15 bosons on Haldane's sphere at 2l = 9 with V₀ and V₂ repulsion

N = 15 bosons share the 10 orbitals of one Landau level on a sphere, a finite shell with l = 9/2. That is one flux quantum above the value 2l = (2/3) N − 2 of the Read–Rezayi ν = 3/2 state. With n_m the number of pairs of angular momentum 2l − m (m even), and Haldane's pseudopotentials V_m as coefficients,
H = n₀ + n₂.
Bound the ground-state energy E.

Bounds are rounded outwards (lower ones down, upper ones up), and the certificate's constant down. Gaps come from the printed numbers, and the shares of the excess are rounded to sum to 100%.

The 5 numbers n_m ≥ 0 sum to 105. Spread evenly over the pair states they give 64.91, the mean energy of all 1,307,504 states. The occupations 6000000900 of the L_z orbitals give E ≤ 45.79. An unrestricted condensate (30 ms) gives E ≤ 47.71. The best vector in 30,441 occupation states (0.9 s) gives E ≤ 40.58. Gaps to the best upper bound are given as shares of the 24.33 gained below that mean.

Minimizing ⟨H⟩ over mean n_m, under conditions that every state obeys, bounds E from below. The rank-k density multipole has the square G_k = 15 + 2 Σ R_k(m) n_m ≥ 0, where the 6j symbol in R_k(m) = 10(−1)^m{9/2 9/2 9−m; 9/2 9/2 k} makes it a polynomial in x = (9 − m)(10 − m)/49.5 − 1: R₁ = x, R₂ = (99 x² + 2 x − 33)/64.
With G₁ alone, the minimum 27.93 has n₀ ≈ 27.94 and n₄ ≈ 77.06, where R₁ ≈ 0.818, −0.394 and G₁ = 0. Dually, with rounded multipliers, every V_m ≥ 0.3250 + 0.8250 R₁, and Σ R_k n_m ≥ −7.5, so E ≥ 105·0.3250 − 7.5·0.8250 ≥ 27.93.
With G₁, …, G₅ alone, the minimum 34.62 has n₀ ≈ 34.62, n₄ ≈ 48.10 and n₆ ≈ 22.28, where R₅ ≈ 0.042, −0.395, 0.451 and G₁ = G₅ = 0. Dually, again with rounded multipliers, every V_m ≥ 0.4026 + 0.7143 R₁ + 0.3070 R₅, so E ≥ 105·0.4026 − 7.5·1.0213 ≥ 34.61.
Each row gives the bound, and the multipole that its minimum violates most, both from unrounded n_m.
conditions | E ≥ | gap | worst multipole | time
G_k, k ≤ 1 | 27.93 | 52% | G₅ = −44 | <1 ms
G_k, k ≤ 2 | 27.93 | 52% | G₅ = −44 | <1 ms
G_k, k ≤ 3 | 27.93 | 52% | G₅ = −44 | <1 ms
G_k, k ≤ 4 | 27.93 | 52% | G₅ = −44 | <1 ms
G_k, k ≤ 5 | 34.62 | 24% | all ≥ 0 | <1 ms

A rounded certificate for the full linear program subtracts
0.357 G₁ + 0.153 G₅
from H, leaving the constant −7.65000 and pair energies ≥ 0.40217. So E ≥ 105·0.40217 − 7.65000 ≥ 34.57. The best trial state's excess of 6.01 over that sits, by unrounded values, in n₂ (74%) and G₅ (23%), with the other 3% in smaller terms. The unrounded certificate, which isn't printed, proves the stronger 34.62.

In all, 34.62 ≤ E ≤ 40.58, with the lower bound from the unrounded certificate.

The mean n_m at each optimum, and the structure factor from all the unrounded n_m (uncertified):
m | x | spread evenly | linear program | best trial
0 | 0.82 | 36.27 | 34.62 | 28.63
2 | 0.13 | 28.64 | 0 | 11.94
4 | −0.39 | 21.00 | 48.10 | 45.25
6 | −0.76 | 13.36 | 22.28 | 18.86
8 | −0.96 | 5.73 | 0 | 0.32
G_k/15 for k = 1, …, 9, linear program: 0, 2.71, 5.52, 0.25, 0, 1.27, 3.04, 3.98, 2.14.
Best trial: 0.01, 1.49, 4.63, 0.78, 0.59, 1.77, 3.17, 3.68, 2.03.

With the same H and other fluxes:
2l | E ≥ | E ≤
7 | 45.49 | 50.41
8 | 39.75 | 47.14
9 | 34.62 | 40.58
10 | 30.76 | 35.90
The cusp E(8) + E(10) − 2E(9) lies between −10.65 and 13.80, which leaves its sign open.